A lower bound worked in full for H₂SiAsH with Si–As at 2.6 Å, (4e, 4o)

The model geometry is planar Cs, with these bond lengths in Å: Si–As 2.17; Si–H1 1.49; Si–H2 1.49; As–H3 1.53. Angles: H1–Si–As 122°, H2–Si–As 127°, H3–As–Si 89°. Dihedral: H1–Si–As–H3 180°. From there Si–As is set to 2.6 Å, the pieces moving rigidly. H is the Coulomb Hamiltonian of 4 electrons in the 4 natural orbitals of a ¹A′ CASSCF/def2-SVP solution, with 23 inner orbitals (18 a′, 5 a″) kept full.

Orbitals (Cs labels; main atomic weights):
1 (a′): σ(Si–As); As 4p 49%, Si 3p 30%
2 (a″): π(Si–As); As 4p 61%, Si 3p 39%
3 (a″): π*(Si–As); Si 3p 60%, As 4p 39%
4 (a′): σ*(Si–As); As 4p 48%, Si 3s 23%

With E_pq = Σ_σ a†_pσ a_qσ, and leaving out the constant energy of the nuclei and inner orbitals, H = Σ h_pq E_pq + ½ Σ (pq|rs)(E_pq E_rs − δ_qr E_ps). The integrals below, rounded to whole millihartrees (mEh), define this finite model, whose lower bounds say nothing about the continuum. Those not related to them by permutation symmetry are zero.
h₁₁ = −1337, h₂₂ = −1120, h₃₃ = −1006, h₄₄ = −1032, h₁₄ = 2, h₂₃ = −51
(11|11) = 371, (22|22) = 290, (33|33) = 292, (44|44) = 349, (11|22) = 293, (11|33) = 288, (11|44) = 349, (22|33) = 281, (22|44) = 292, (33|44) = 291
(12|12) = 24, (13|13) = 19, (14|14) = 90, (23|23) = 94, (24|24) = 18, (34|34) = 26
(11|14) = −16, (11|23) = 1, (12|13) = −10, (12|24) = −4, (12|34) = 23, (13|24) = 15, (13|34) = −13, (14|22) = 8, (14|23) = 73, (14|33) = −17, (14|44) = −3, (22|23) = 26, (23|33) = −7, (23|44) = 8, (24|34) = −6

Enclose its lowest singlet energy E by a trial state and a certificate short enough to check.

Energy bounds are rounded outwards (lower ones down, upper ones up), and floors on eigenvalues and the certificate's constant are rounded down. Gaps come from the printed energies.

The determinant Φ with occupations |2200⟩ has E₀ = 2h₁₁ + 2h₂₂ + (11|11) + (22|22) + 4(11|22) − 2(12|12) = −3129. These orthogonal functions have its spin:
E₃₂²Φ/2, with coupling to Φ (23|23) = 94, lies −2h₂₂ + 2h₃₃ − (22|22) + (33|33) − 4(11|22) + 4(11|33) + 2(12|12) − 2(13|13) = 220 above it
E₃₂E₄₁Φ, with squared norm 4 and coupling to Φ −2(13|24) + 4(14|23) = 262
E₄₁²Φ/2, with coupling to Φ (14|14) = 90
E₃₁²E₄₂²Φ/4, with coupling to Φ 0
On Φ and these, H − E₀ has the lower triangle [0; 94, 220; 262, 246, 2274; 90, 0, 246, 596; 0, 90, 262, 94, 806]. The coefficients 1, −0.3, −0.07, −0.12, 0.07 give E ≤ −3129 − 64.6676/1.1289 ≤ −3186.28. Full CI, which is numerically exact, gives E ≤ −3192.802, so the correlation energy E₀ − E is 63.802 mEh.

On 4 electrons, H is a sum over pairs of K = (h + h′)/3 + v, where h and h′ act on the pair's two electrons and v is their repulsion. A singlet has on average 3 singlet and 3 triplet pairs. Each costs at least K's lowest eigenvalue for its spin (the D condition). The normalized pair 11 has 2×(−1337)/3 + 371 = −520.3, and 12 has (−1337 − 1120)/3 + 293 ± 24. Here are K's blocks, as rounded lower triangles, each with a floor on its eigenvalues that was proved by exact elimination.
Singlet 11, 14, 22, 23, 33, 44: [−520.3; −21.7, −350.7; 24.0, −5.7, −456.7; −14.1, 38.0, 12.7, −333.7; 19.0, −18.4, 94.0, −33.9, −378.7; 90.0, −3.3, 18.0, −8.5, 26.0, −339.0] ≥ −562.5
Singlet 12, 13, 24, 34: [−502.0; −26.0, −474.0; 4.7, 96.0, −407.3; 88.0, −29.3, −15.0, −362.3] ≥ −559.6
Triplet 12, 13, 24, 34: [−550.0; −6.0, −512.0; −12.7, −50.0, −443.3; −58.0, 3.3, −3.0, −414.3] ≥ −574.8
Triplet 14, 23: [−530.7; 8.0, −521.7] ≥ −535.4
So E ≥ −3×562.5 − 3×574.8 = −3411.9, a gap of 343% of the correlation energy.

Holes give the Q condition. The full shell has the Fock elements F₁₁ = −1337 + 371 + 2×293 − 24 + 2×288 − 19 + 2×349 − 90 = 761, F₂₂ = −1120 + 290 + 2×293 − 24 + 2×281 − 94 + 2×292 − 18 = 766, F₃₃ = −1006 + 292 + 2×288 − 19 + 2×281 − 94 + 2×291 − 26 = 867, F₄₄ = −1032 + 349 + 2×349 − 90 + 2×292 − 18 + 2×291 − 26 = 1047, F₁₄ = −18 and F₂₃ = 2, and the energy tr(h + F) = −1054. Its 4 holes have −F for h and the same repulsion, and form 3 singlet and 3 triplet pairs.
Singlet 11, 14, 22, 23, 33, 44: [−136.3; −14.1, −163.7; 24.0, −5.7, −220.7; −14.1, 38.0, 35.8, −169.3; 19.0, −18.4, 94.0, −10.8, −286.0; 90.0, 4.2, 18.0, −8.5, 26.0, −349.0] ≥ −386.9
Singlet 12, 13, 24, 34: [−192.0; −9.7, −235.7; 10.0, 96.0, −294.3; 88.0, −24.0, 1.3, −321.0] ≥ −374.5
Triplet 12, 13, 24, 34: [−240.0; 10.3, −273.7; −18.0, −50.0, −330.3; −58.0, −2.0, 13.3, −373.0] ≥ −395.9
Triplet 14, 23: [−343.7; 8.0, −357.3] ≥ −361.1
So E ≥ −1054 − 3×386.9 − 3×395.9 = −3402.4, a gap of 329%.

Subtracting squares first does better. Let γ_pq = ⟨E_pq⟩ and Γ_pq,rs = Σ_στ ⟨a†_pσ a†_qτ a_sτ a_rσ⟩ = Γ_qp,sr = Γ_rs,pq in a real state, so that ⟨H⟩ = Σ h_pq γ_pq + ½ Σ (pr|qs) Γ_pq,rs. ‖B‖² is ⟨B†B⟩ summed over any spin components, P†_pq = a†_p↑a†_q↓ + a†_q↑a†_p↓ (one term if p = q), and T†_pq creates a normalized triplet pair.
s₁ = ‖E₁₄ + 0.9E₂₃ + 0.47E₃₂ + 0.27E₄₁‖² = 0.0729γ₁₁ + 0.2209γ₂₂ + 0.81γ₃₃ + γ₄₄ + 1.0729Γ₁₄,₄₁ + 1.0309Γ₂₃,₃₂ + 0.54Γ₁₁,₄₄ + 1.426Γ₁₂,₄₃ + 2.0538Γ₁₃,₄₂ + 0.846Γ₂₂,₃₃
s₂ = ‖T†₁₄‖² = 3 − 1.5γ₁₁ − 1.5γ₄₄ + 0.5Γ₁₄,₁₄ − 0.5Γ₁₄,₄₁
s₃ = ‖P†₂₂ + 0.51P†₁₁ + 0.39P†₃₃ + 0.13P†₄₄‖² = 1.4291 − 0.2601γ₁₁ − γ₂₂ − 0.1521γ₃₃ − 0.0169γ₄₄ + 0.13005Γ₁₁,₁₁ + 0.5Γ₂₂,₂₂ + 0.07605Γ₃₃,₃₃ + 0.00845Γ₄₄,₄₄ + 0.51Γ₁₁,₂₂ + 0.1989Γ₁₁,₃₃ + 0.0663Γ₁₁,₄₄ + 0.39Γ₂₂,₃₃ + 0.13Γ₂₂,₄₄ + 0.0507Γ₃₃,₄₄
s₄ = ‖P†₂₃ + 0.74P†₂₂ + 0.1P†₃₃‖² = 2.5576 − 1.5476γ₂₂ − 1.01γ₃₃ − 1.68γ₂₃ + 0.2738Γ₂₂,₂₂ + Γ₂₃,₂₃ + Γ₂₃,₃₂ + 0.005Γ₃₃,₃₃ + 1.48Γ₂₂,₂₃ + 0.074Γ₂₂,₃₃ + 0.2Γ₂₃,₃₃
s₅ = ‖P†₁₂ − 0.45P†₁₃ + 0.24P†₃₄‖² = 2.5202 − 1.2025γ₁₁ − γ₂₂ − 0.2601γ₃₃ − 0.0576γ₄₄ + 0.216γ₁₄ + 0.9γ₂₃ + Γ₁₂,₁₂ + Γ₁₂,₂₁ + 0.2025Γ₁₃,₁₃ + 0.2025Γ₁₃,₃₁ + 0.0576Γ₃₄,₃₄ + 0.0576Γ₃₄,₄₃ − 0.9Γ₁₂,₁₃ − 0.9Γ₁₂,₃₁ + 0.48Γ₁₂,₃₄ + 0.48Γ₁₂,₄₃ − 0.216Γ₁₃,₃₄ − 0.216Γ₁₃,₄₃
s₆ = ‖P†₁₁ − 0.31P†₁₄ + 0.19P†₄₄ − 0.13P†₂₃‖² = 1.2621 − 1.0961γ₁₁ − 0.0169γ₂₂ − 0.0169γ₃₃ − 0.1322γ₄₄ + 0.7378γ₁₄ + 0.5Γ₁₁,₁₁ + 0.0961Γ₁₄,₁₄ + 0.0961Γ₁₄,₄₁ + 0.0169Γ₂₃,₂₃ + 0.0169Γ₂₃,₃₂ + 0.01805Γ₄₄,₄₄ − 0.62Γ₁₁,₁₄ − 0.26Γ₁₁,₂₃ + 0.19Γ₁₁,₄₄ + 0.0806Γ₁₄,₂₃ + 0.0806Γ₁₄,₃₂ − 0.1178Γ₁₄,₄₄ − 0.0494Γ₂₃,₄₄
s₇ = ‖E₁₄ + 0.16E₃₂ + 0.16E₄₁ − 0.16E₃₃‖² = 0.0256γ₁₁ + 0.0256γ₂₂ + 0.0256γ₃₃ + γ₄₄ − 0.0512γ₂₃ + 1.0256Γ₁₄,₄₁ + 0.0256Γ₂₃,₃₂ + 0.0256Γ₃₃,₃₃ + 0.32Γ₁₁,₄₄ + 0.32Γ₁₂,₄₃ + 0.0512Γ₁₃,₄₂ − 0.3712Γ₁₃,₄₃ − 0.0512Γ₂₃,₃₃
s₈ = ‖T†₁₃ + 0.62T†₂₄ − 0.47T†₁₂‖² = 4.8159 − 1.83135γ₁₁ − 0.90795γ₂₂ − 1.5γ₃₃ − 0.5766γ₄₄ − 0.8742γ₁₄ + 1.41γ₂₃ + 0.11045Γ₁₂,₁₂ − 0.11045Γ₁₂,₂₁ + 0.5Γ₁₃,₁₃ − 0.5Γ₁₃,₃₁ + 0.1922Γ₂₄,₂₄ − 0.1922Γ₂₄,₄₂ − 0.47Γ₁₂,₁₃ − 0.2914Γ₁₂,₂₄ + 0.47Γ₁₂,₃₁ + 0.2914Γ₁₂,₄₂ + 0.62Γ₁₃,₂₄ − 0.62Γ₁₃,₄₂
s₉ = ‖E₁₃ + 0.71E₂₄ + 0.09E₃₁‖² = 0.0081γ₁₁ + γ₃₃ + 0.5041γ₄₄ + 1.0081Γ₁₃,₃₁ + 0.5041Γ₂₄,₄₂ + 0.18Γ₁₁,₃₃ + 0.1278Γ₁₂,₃₄ + 1.42Γ₁₄,₃₂
s₁₀ = ‖P†₁₁ − 0.48P†₂₂ + 0.15P†₄₄ − 0.12P†₃₃‖² = 1.2673 − γ₁₁ − 0.2304γ₂₂ − 0.0144γ₃₃ − 0.0225γ₄₄ + 0.5Γ₁₁,₁₁ + 0.1152Γ₂₂,₂₂ + 0.0072Γ₃₃,₃₃ + 0.01125Γ₄₄,₄₄ − 0.48Γ₁₁,₂₂ − 0.12Γ₁₁,₃₃ + 0.15Γ₁₁,₄₄ + 0.0576Γ₂₂,₃₃ − 0.072Γ₂₂,₄₄ − 0.018Γ₃₃,₄₄

In ⟨H⟩ − 68s₁ − 54.9s₂ − 49s₃ − 18s₄ − 30.7s₅ − 65s₆ − 67s₇ − 20.3s₈ − 23.7s₉ − 8s₁₀, these coefficients change:
constant: −3×54.9 − 1.4291×49 − 2.5576×18 − 2.5202×30.7 − 1.2621×65 − 4.8159×20.3 − 1.2673×8 ≥ −548.08
γ₁₁: −1337 − 0.0729×68 + 1.5×54.9 + 0.2601×49 + 1.2025×30.7 + 1.0961×65 − 0.0256×67 + 1.83135×20.3 − 0.0081×23.7 + 8 ≈ −1095.43
γ₂₂: −1120 − 0.2209×68 + 49 + 1.5476×18 + 30.7 + 0.0169×65 − 0.0256×67 + 0.90795×20.3 + 0.2304×8 ≈ −1007.81
γ₃₃: −1006 − 0.81×68 + 0.1521×49 + 1.01×18 + 0.2601×30.7 + 0.0169×65 − 0.0256×67 + 1.5×20.3 − 23.7 + 0.0144×8 ≈ −1021.21
γ₄₄: −1032 − 68 + 1.5×54.9 + 0.0169×49 + 0.0576×30.7 + 0.1322×65 − 67 + 0.5766×20.3 − 0.5041×23.7 + 0.0225×8 ≈ −1073.52
γ₁₄: 4 − 0.216×30.7 − 0.7378×65 + 0.8742×20.3 ≈ −32.84
γ₂₃: −102 + 1.68×18 − 0.9×30.7 + 0.0512×67 − 1.41×20.3 ≈ −124.58
Γ₁₁,₁₁: 185.5 − 0.13005×49 − 0.5×65 − 0.5×8 ≈ 142.63
Γ₁₂,₁₂: 293 − 30.7 − 0.11045×20.3 ≈ 260.06
Γ₁₂,₂₁: 24 − 30.7 + 0.11045×20.3 ≈ −4.46
Γ₁₃,₁₃: 288 − 0.2025×30.7 − 0.5×20.3 ≈ 271.63
Γ₁₃,₃₁: 19 − 0.2025×30.7 + 0.5×20.3 − 1.0081×23.7 ≈ −0.96
Γ₁₄,₁₄: 349 − 0.5×54.9 − 0.0961×65 ≈ 315.3
Γ₁₄,₄₁: 90 − 1.0729×68 + 0.5×54.9 − 0.0961×65 − 1.0256×67 ≈ −30.47
Γ₂₂,₂₂: 145 − 0.5×49 − 0.2738×18 − 0.1152×8 = 114.65
Γ₂₃,₂₃: 281 − 18 − 0.0169×65 ≈ 261.9
Γ₂₃,₃₂: 94 − 1.0309×68 − 18 − 0.0169×65 − 0.0256×67 ≈ 3.09
Γ₂₄,₂₄: 292 − 0.1922×20.3 ≈ 288.1
Γ₂₄,₄₂: 18 + 0.1922×20.3 − 0.5041×23.7 ≈ 9.95
Γ₃₃,₃₃: 146 − 0.07605×49 − 0.005×18 − 0.0256×67 − 0.0072×8 ≈ 140.41
Γ₃₄,₃₄: 291 − 0.0576×30.7 ≈ 289.23
Γ₃₄,₄₃: 26 − 0.0576×30.7 ≈ 24.23
Γ₄₄,₄₄: 174.5 − 0.00845×49 − 0.01805×65 − 0.01125×8 ≈ 172.82
Γ₁₁,₁₄: −32 + 0.62×65 = 8.3
Γ₁₁,₂₂: 24 − 0.51×49 + 0.48×8 = 2.85
Γ₁₁,₂₃: −20 + 0.26×65 = −3.1
Γ₁₁,₃₃: 19 − 0.1989×49 − 0.18×23.7 + 0.12×8 ≈ 5.95
Γ₁₁,₄₄: 90 − 0.54×68 − 0.0663×49 − 0.19×65 − 0.32×67 − 0.15×8 ≈ 15.04
Γ₁₂,₁₃: 2 + 0.9×30.7 + 0.47×20.3 ≈ 39.17
Γ₁₂,₂₄: −8 + 0.2914×20.3 ≈ −2.08
Γ₁₂,₃₁: −20 + 0.9×30.7 − 0.47×20.3 ≈ −1.91
Γ₁₂,₃₄: 30 − 0.48×30.7 − 0.1278×23.7 ≈ 12.24
Γ₁₂,₄₂: 16 − 0.2914×20.3 ≈ 10.08
Γ₁₂,₄₃: 146 − 1.426×68 − 0.48×30.7 − 0.32×67 ≈ 12.86
Γ₁₃,₂₄: 46 − 0.62×20.3 ≈ 33.41
Γ₁₃,₃₄: −26 + 0.216×30.7 ≈ −19.37
Γ₁₃,₄₂: 146 − 2.0538×68 − 0.0512×67 + 0.62×20.3 ≈ 15.5
Γ₁₃,₄₃: −34 + 0.216×30.7 + 0.3712×67 ≈ −2.5
Γ₁₄,₂₃: 46 − 0.0806×65 ≈ 40.76
Γ₁₄,₃₂: 30 − 0.0806×65 − 1.42×23.7 ≈ −8.89
Γ₁₄,₄₄: −6 + 0.1178×65 ≈ 1.66
Γ₂₂,₂₃: 52 − 1.48×18 = 25.36
Γ₂₂,₃₃: 94 − 0.846×68 − 0.39×49 − 0.074×18 − 0.0576×8 ≈ 15.57
Γ₂₂,₄₄: 18 − 0.13×49 + 0.072×8 ≈ 12.21
Γ₂₃,₃₃: −14 − 0.2×18 + 0.0512×67 ≈ −14.17
Γ₂₃,₄₄: −12 + 0.0494×65 ≈ −8.79
Γ₃₃,₄₄: 26 − 0.0507×49 + 0.018×8 ≈ 23.66
Sharing each, unrounded, among its equal moments gives new integrals, and a new K.
Singlet 11, 14, 22, 23, 33, 44: [−445.03; −1.87, −438.15; 2.85, −5.66, −442.57; −2.19, 15.93, −11.43, −411.35; 5.95, −18.38, 15.57, −39.38, −399.99; 15.04, −6.57, 12.21, −6.21, 23.66, −370.04] ≥ −448.06
Singlet 12, 13, 24, 34: [−445.48; −2.13, −434.87; −1.47, 24.46, −395.72; 12.55, −16.41, −18.76, −384.78] ≥ −448.12
Triplet 12, 13, 24, 34: [−436.56; −0.22, −432.96; −0.61, 8.96, −415.63; −0.31, −2.96, −6.76, −433.25] ≥ −436.77
Triplet 14, 23: [−377.21; 24.83, −417.52] ≥ −429.35
So E ≥ −548.08 − 3×448.12 − 3×436.77 = −3202.75, a gap of 16%, and with the short trial state −3202.75 ≤ E ≤ −3186.28.

What each square buys, with the weights optimized afresh each time:
square | E ≥ with those up to it | E ≥ with all but it
s₁ | −3322.8 | −3324.5
s₂ | −3277.6 | −3248.3
s₃ | −3248.4 | −3236.5
s₄ | −3244.0 | −3220.8
s₅ | −3231.7 | −3241.4
s₆ | −3216.5 | −3222.3
s₇ | −3213.3 | −3213.2
s₈ | −3211.2 | −3210.5
s₉ | −3206.5 | −3211.2
s₁₀ | −3202.3 | −3206.5

A semidefinite program over all squares of aa, a†a† and a†a (DQG) certifies −3195.66 (a gap of 4.5%, in 0.02 s). Adding T1 and T2′, the sums of two squares of cubic operators whose three-electron terms cancel, gives −3193.051 (a gap of 0.39%, in 0.05 s).